Ising trimerized chain, with J₁, J₂, J₃ and h

Each cell of an infinite trimerized chain has spins a, b and c, each ±1. A prime marks a spin of the previous cell. The energy is the sum over cells of w = J₁(ab + bc) + J₂ac′ + J₃(aa′ + bb′ + cc′) − h(a + b + c). Bound the least energy per cell, E₀, over all sequences, for (J₁, J₂, J₃, h) = (1, −1, 1, 1), (−1, 2, 4, 5) and (3, 1, 2, 8).

A sequence is a walk v → v′ on 8 states, the last cell, and w(x) is the cost of appending x. For any function u, u(v′) − u(v) telescopes, so E₀ ≥ min [w + u(v′) − u(v)] over all steps. Any cycle's mean cost is an upper bound, and the best u reaches the minimum mean cycle.

For (1, −1, 1, 1), no step is cheaper than appending −++ to +−−, so E₀ ≥ −1 − 3 − 1 = −5. Howard's policy iteration chooses one step p from each state, at first the cheapest. It keeps the best cycle, reroutes the states that miss it, and solves u(v) = w − (cycle mean) + u(v′) along p. The next round takes the steps of least w + u(v′). The table gives each round's p, after rerouting, and its u.

v | w(+++) | w(++−) | w(+−+) | w(+−−) | w(−++) | w(−+−) | w(−−+) | w(−−−) | p₁ | u₁ | p₂ | u₂
+++ | 1 | −1 | −3 | −1 | 1 | −1 | 1 | 3 | +−+ | 0 | +−− | 1
++− | 1 | 3 | −3 | 3 | −3 | −1 | −3 | 3 | +−+ | 0 | −++ | 0
+−+ | −1 | −3 | −1 | 1 | −1 | −3 | 3 | 5 | ++− | 0 | −+− | 0
+−− | −1 | 1 | −1 | 5 | −5 | −3 | −1 | 5 | −++ | −4 | −++ | −2
−++ | −1 | −3 | −5 | −3 | 3 | 1 | 3 | 5 | +−+ | −2 | +−+ | −1
−+− | −1 | 1 | −5 | 1 | −1 | 1 | −1 | 5 | +−+ | −2 | +−+ | −1
−−+ | −3 | −5 | −3 | −1 | 1 | −1 | 5 | 7 | ++− | −2 | ++− | −1
−−− | −3 | −1 | −3 | 3 | −3 | −1 | 1 | 7 | +++ | 0 | −++ | 0

Gaps are relative to the full range of the energy per cell, from the minimum to the maximum mean cycle, 11.
Round 1: repeating (+−+ ++−) gives E₀ ≤ −3. A worst step, +++ → +−−, gives E₀ ≥ −1 − 4 = −5, a gap of 18%.
Round 2: repeating (−+− +−+) gives E₀ ≤ −4. Take u = u₂. Then no excess Δ = w + u(v′) − u(v) + 4 is negative:

v | u | Δ(+++) | Δ(++−) | Δ(+−+) | Δ(+−−) | Δ(−++) | Δ(−+−) | Δ(−−+) | Δ(−−−)
+++ | 1 | 5 | 2 | 0 | 0 | 3 | 1 | 3 | 6
++− | 0 | 6 | 7 | 1 | 5 | 0 | 2 | 0 | 7
+−+ | 0 | 4 | 1 | 3 | 3 | 2 | 0 | 6 | 9
+−− | −2 | 6 | 7 | 5 | 9 | 0 | 2 | 4 | 11
−++ | −1 | 5 | 2 | 0 | 0 | 7 | 5 | 7 | 10
−+− | −1 | 5 | 6 | 0 | 4 | 3 | 5 | 3 | 10
−−+ | −1 | 3 | 0 | 2 | 2 | 5 | 3 | 9 | 12
−−− | 0 | 2 | 3 | 1 | 5 | 0 | 2 | 4 | 11

Δ vanishes along −−+ → ++− → −−+, which repeats (++− −−+), so E₀ = J₂ − 3J₃ = −4. The only other such cycles, (+−+ −+−) and (+−− −++), share no state with it or each other, so there is no residual entropy. Now vary h ≥ 0 alone. As E₀ is concave, certificates at the crossings and limits (not shown) prove the whole table.

a ground state | E₀ | range
(++− −−+) | −4 | 0 ≤ h ≤ 4/3
(++− −++ +−+) | (−8 − 3h)/3 | 4/3 ≤ h ≤ 8/3
(+++ +−+) | −2h | 8/3 ≤ h ≤ 4
(+++) | 4 − 3h | h ≥ 4

For (−1, 2, 4, 5), no step is cheaper than appending +++ to −−−, so E₀ ≥ −2 − 2 − 12 − 15 = −31.

v | w(+++) | w(++−) | w(+−+) | w(+−−) | w(−++) | w(−+−) | w(−−+) | w(−−−) | p₁ | u₁ | p₂ | u₂ | p₃ | u₃
+++ | −3 | 1 | 3 | 3 | −3 | 1 | −1 | −1 | +++ | 0 | −−− | 0 | −−− | 0
++− | −15 | 5 | −9 | 7 | −7 | 13 | −5 | 11 | +++ | −12 | −−+ | 8 | +++ | 1
+−+ | −11 | −7 | 11 | 11 | −11 | −7 | 7 | 7 | +++ | −8 | −+− | 2 | −+− | 2
+−− | −23 | −3 | −1 | 15 | −15 | 5 | 3 | 19 | +++ | −20 | +++ | −7 | +++ | −7
−++ | −11 | −7 | −5 | −5 | 5 | 9 | 7 | 7 | +++ | −8 | +−− | 4 | +−− | 4
−+− | −23 | −3 | −17 | −1 | 1 | 21 | 3 | 19 | +++ | −20 | +++ | −7 | +++ | −7
−−+ | −19 | −15 | 3 | 3 | −3 | 1 | 15 | 15 | +++ | −16 | +++ | −3 | +++ | −3
−−− | −31 | −11 | −9 | 7 | −7 | 13 | 11 | 27 | +++ | −28 | +++ | −15 | +++ | −15

Gaps are relative to the full range, 43.
Round 1: repeating (+++) gives E₀ ≤ −3. The worst step, +++ → −−−, gives E₀ ≥ −1 − 28 = −29, a gap of 60%.
Round 2: repeating (−−− +++) gives E₀ ≤ −16. The worst step, ++− → +++, gives E₀ ≥ −15 − 8 = −23, a gap of 16%.
Round 3: repeating (−−− +++) gives E₀ ≤ −16. Take u = u₃. Then no excess Δ = w + u(v′) − u(v) + 16 is negative:

v | u | Δ(+++) | Δ(++−) | Δ(+−+) | Δ(+−−) | Δ(−++) | Δ(−+−) | Δ(−−+) | Δ(−−−)
+++ | 0 | 13 | 18 | 21 | 12 | 17 | 10 | 12 | 0
++− | 1 | 0 | 21 | 8 | 15 | 12 | 21 | 7 | 11
+−+ | 2 | 3 | 8 | 27 | 18 | 7 | 0 | 18 | 6
+−− | −7 | 0 | 21 | 24 | 31 | 12 | 21 | 23 | 27
−++ | 4 | 1 | 6 | 9 | 0 | 21 | 14 | 16 | 4
−+− | −7 | 0 | 21 | 8 | 15 | 28 | 37 | 23 | 27
−−+ | −3 | 0 | 5 | 24 | 15 | 20 | 13 | 31 | 19
−−− | −15 | 0 | 21 | 24 | 31 | 28 | 37 | 39 | 43

Δ vanishes along −−− → +++ → −−−, which repeats (+++ −−−), so E₀ = 2J₁ − J₂ − 3J₃ = −16. No other cycle ties. A cheapest fault, …(+++ −−−) +++ −+− +++ −−− (+++ −−−)…, pays 10 on +++ → −+−. Now vary h ≥ 0 alone.

a ground state | E₀ | range
(+++ −−−) | −16 | 0 ≤ h ≤ 28/3
(+++) | 12 − 3h | h ≥ 28/3

For (3, 1, 2, 8), no step is cheaper than appending +++ to −−−, so E₀ ≥ 6 − 1 − 6 − 24 = −25.

v | w(+++) | w(++−) | w(+−+) | w(+−−) | w(−++) | w(−+−) | w(−−+) | w(−−−) | p₁ | u₁ | p₂ | u₂
+++ | −11 | −5 | −11 | 7 | −7 | −1 | 5 | 23 | +++ | 0 | +−+ | 0
++− | −17 | −3 | −17 | 9 | −9 | 5 | 3 | 29 | +++ | −6 | +−+ | −6
+−+ | −15 | −9 | −7 | 11 | −11 | −5 | 9 | 27 | +++ | −4 | +++ | −2
+−− | −21 | −7 | −13 | 13 | −13 | 1 | 7 | 33 | +++ | −10 | +++ | −8
−++ | −15 | −9 | −15 | 3 | −3 | 3 | 9 | 27 | +++ | −4 | +−+ | −4
−+− | −21 | −7 | −21 | 5 | −5 | 9 | 7 | 33 | +++ | −10 | +−+ | −10
−−+ | −19 | −13 | −11 | 7 | −7 | −1 | 13 | 31 | +++ | −8 | +++ | −6
−−− | −25 | −11 | −17 | 9 | −9 | 5 | 11 | 37 | +++ | −14 | +++ | −12

Gaps are relative to the full range, 50.
Round 1: repeating (+++) gives E₀ ≤ −11. A worst step, +++ → +−+, gives E₀ ≥ −11 − 4 = −15, a gap of 8.0%.
Round 2: repeating (+−+ +++) gives E₀ ≤ −13. Take u = u₂. Then no excess Δ = w + u(v′) − u(v) + 13 is negative:

v | u | Δ(+++) | Δ(++−) | Δ(+−+) | Δ(+−−) | Δ(−++) | Δ(−+−) | Δ(−−+) | Δ(−−−)
+++ | 0 | 2 | 2 | 0 | 12 | 2 | 2 | 12 | 24
++− | −6 | 2 | 10 | 0 | 20 | 6 | 14 | 16 | 36
+−+ | −2 | 0 | 0 | 6 | 18 | 0 | 0 | 18 | 30
+−− | −8 | 0 | 8 | 6 | 26 | 4 | 12 | 22 | 42
−++ | −4 | 2 | 2 | 0 | 12 | 10 | 10 | 20 | 32
−+− | −10 | 2 | 10 | 0 | 20 | 14 | 22 | 24 | 44
−−+ | −6 | 0 | 0 | 6 | 18 | 8 | 8 | 26 | 38
−−− | −12 | 0 | 8 | 6 | 26 | 12 | 20 | 30 | 50

Δ vanishes along +−+ → +++ → +−+, which repeats (+++ +−+), so E₀ = J₂ + J₃ − 2h = −13. Other cycles, such as (++− +−+), (+−+ −++) and (+−+ −+−), have no excess either. In all, 8 steps on 5 states lie on such cycles. The largest eigenvalue of their adjacency matrix is 2, whose logarithm, 0.693, is the residual entropy per cell. Now vary h ≥ 0 alone.

a ground state | E₀ | range
(+−+ −+−) | −13 | 0 ≤ h ≤ 8
(+++ +−+) | 3 − 2h | 8 ≤ h ≤ 10
(+++) | 13 − 3h | h ≥ 10